A parabolic quantum dot with Dresselhaus coupling in a magnetic field

An electron in the continuum plane has H = ½π² + 18r² + 0.75(σ_xπ_x − σ_yπ_y) − 0.25σ_z, with π = p + 1.75(−y, x) for a field B = 3.5, Pauli matrices σ and ħ = m = e = 1. Enclose E, the lowest level with J = L_z − σ_z/2 = −5/2.

Bounds, including intermediate ones, are rounded outwards (lower ones down, upper ones up). Relative gaps and percentages come from the printed numbers.

The Fock–Darwin frequencies are Ω = √(36 + 3.0625) = 6.25 and Ω ± B/2 = 8 and 4.5. With n₊ and n₋ circular quanta, L_z = n₊ − n₋ and the energy is 6.25 + 8n₊ + 4.5n₋ − 0.25σ_z. The coupling raises n₊ while turning ↓ to ↑, with the squared element (0.75·8)²(n₊ + 1)/6.25 = 5.76(n₊ + 1), and raises n₋ while turning ↑ to ↓, with 1.8225(n₋ + 1). The sector is a chain with energies aᵢ and bonds bᵢ from i to i + 1:
i | n₊, n₋, spin | aᵢ | bᵢ²
0 | 0, 2, ↑ | 15 | 5.4675
1 | 0, 3, ↓ | 20 | 5.76
2 | 1, 3, ↑ | 27.5 | 7.29
3 | 1, 4, ↓ | 32.5 | 11.52
4 | 2, 4, ↑ | 40 | 9.1125
5 | 2, 5, ↓ | 45 | 17.28
6 | 3, 5, ↑ | 52.5 | 10.935

Read as a gauge field, the coupling costs 0.5625, and the diamagnetic inequality gives H ≥ 6 − 0.5625 − 0.25 = 5.1875. Completing a square on each mode instead leaves 6.25 + 0.25 − 0.72 for ↓ and 6.25 − 0.25 − 0.405 for ↑, so H ≥ 5.595.

Cutting the chain gives upper bounds. For lower bounds, Cauchy–Schwarz trades each bond b of the tail for shifts −w and −b²/w of its two sites. If the tail then stays above ε, there are at most as many levels below ε as negative pivots dᵢ = aᵢ − ε − bᵢ²/dᵢ₊₁.

Keep 3 sites, with w alternating between 0.41 and 0.47 from b₂ on. Site 3 becomes 32.5 − 0.47 − 7.29/0.41 ≥ 14.2495, and site 4 becomes 40 − 0.41 − 11.52/0.47 ≥ 15.0793. Every two sites these rise by 8.1 and 0.24. At ε = 14.0140:
  d₂ = 13.486 − 0.41 ≈ 13.076
  d₁ = 5.986 − 5.76/13.076 ≈ 5.5455
  d₀ = 0.986 − 5.4675/5.5455 ≈ 0.000065
With no negative pivots, E ≥ 14.0140. The plain cut at ε = 14.0161 has
  d₂ = 13.4839
  d₁ = 5.9839 − 5.76/13.4839 ≈ 5.556724
  d₀ = 0.9839 − 5.4675/5.556724 ≈ −0.000043
With one negative pivot, E ≤ 14.0161.

Keep 5 sites, with w alternating between 0.3 and 0.47 from b₄ on. Site 5 becomes 45 − 0.47 − 9.1125/0.3 ≥ 14.15500000, and site 6 becomes 52.5 − 0.3 − 17.28/0.47 ≥ 15.43404255. Every two sites these rise by 6.4 and 0.24. At ε = 14.01408457:
  d₄ = 25.98591543 − 0.3 ≈ 25.685915
  d₃ = 18.48591543 − 11.52/25.685915 ≈ 18.0374206
  d₂ = 13.48591543 − 7.29/18.0374206 ≈ 13.08175565
  d₁ = 5.98591543 − 5.76/13.08175565 ≈ 5.545607557
  d₀ = 0.98591543 − 5.4675/5.545607557 ≈ 0.000000011
With no negative pivots, E ≥ 14.01408457. The plain cut at ε = 14.01408517 has
  d₄ = 25.98591483
  d₃ = 18.48591483 − 11.52/25.98591483 ≈ 18.042597746
  d₂ = 13.48591483 − 7.29/18.042597746 ≈ 13.081871016
  d₁ = 5.98591483 − 5.76/13.081871016 ≈ 5.5456108404
  d₀ = 0.98591483 − 5.4675/5.5456108404 ≈ −0.0000000056
With one negative pivot, E ≤ 14.01408517.

In exact arithmetic, with gaps relative to the oscillator energy 6.25:
sites | first w | lower | upper | relative gap | seconds
1 | 0.99 | 14.00 | 15.01 | 0.16 | 0.03
2 | 0.47 | 14.009 | 14.077 | 0.011 | 0.04
3 | 0.41 | 14.0140 | 14.0161 | 3.4e-4 | 0.04
4 | 0.47 | 14.014082 | 14.014135 | 8.5e-6 | 0.05
5 | 0.3 | 14.01408457 | 14.01408517 | 9.6e-8 | 0.05

The eigenstate's weights on sites 0 to 4 are about 0.84466, 0.15017, 0.00505, 1.1e-4 and 2.0e-6 (uncertified). They give ⟨σ_z⟩ ≈ 0.699. Second-order perturbation theory from site 0 gives 15 − 5.4675/5 ≈ 13.907, which is below the best lower bound by 1.7% of 6.25.

The lowest level at six values of J:
J | without the coupling | lower | upper
3/2 | 14.5 | 13.17375 | 13.17376
1/2 | 6.5 | 5.78622 | 5.78623
−1/2 | 6 | 5.62925 | 5.62926
−3/2 | 10.5 | 9.80539 | 9.80540
−5/2 | 15 | 14.01408 | 14.01409
−7/2 | 19.5 | 18.24707 | 18.24708
Of these, J = −1/2 is the lowest. Any other J has n₊ ≥ 2 or n₋ ≥ 4, so its quanta carry at least 16. Completing squares with a share 0.2 of that energy absorbs the coupling, and leaves at least 6.25 + 0.8·16 + min(0.25 − 0.72/0.2, −0.25 − 0.405/0.2) ≥ 15.700, so J = −1/2 is the ground state.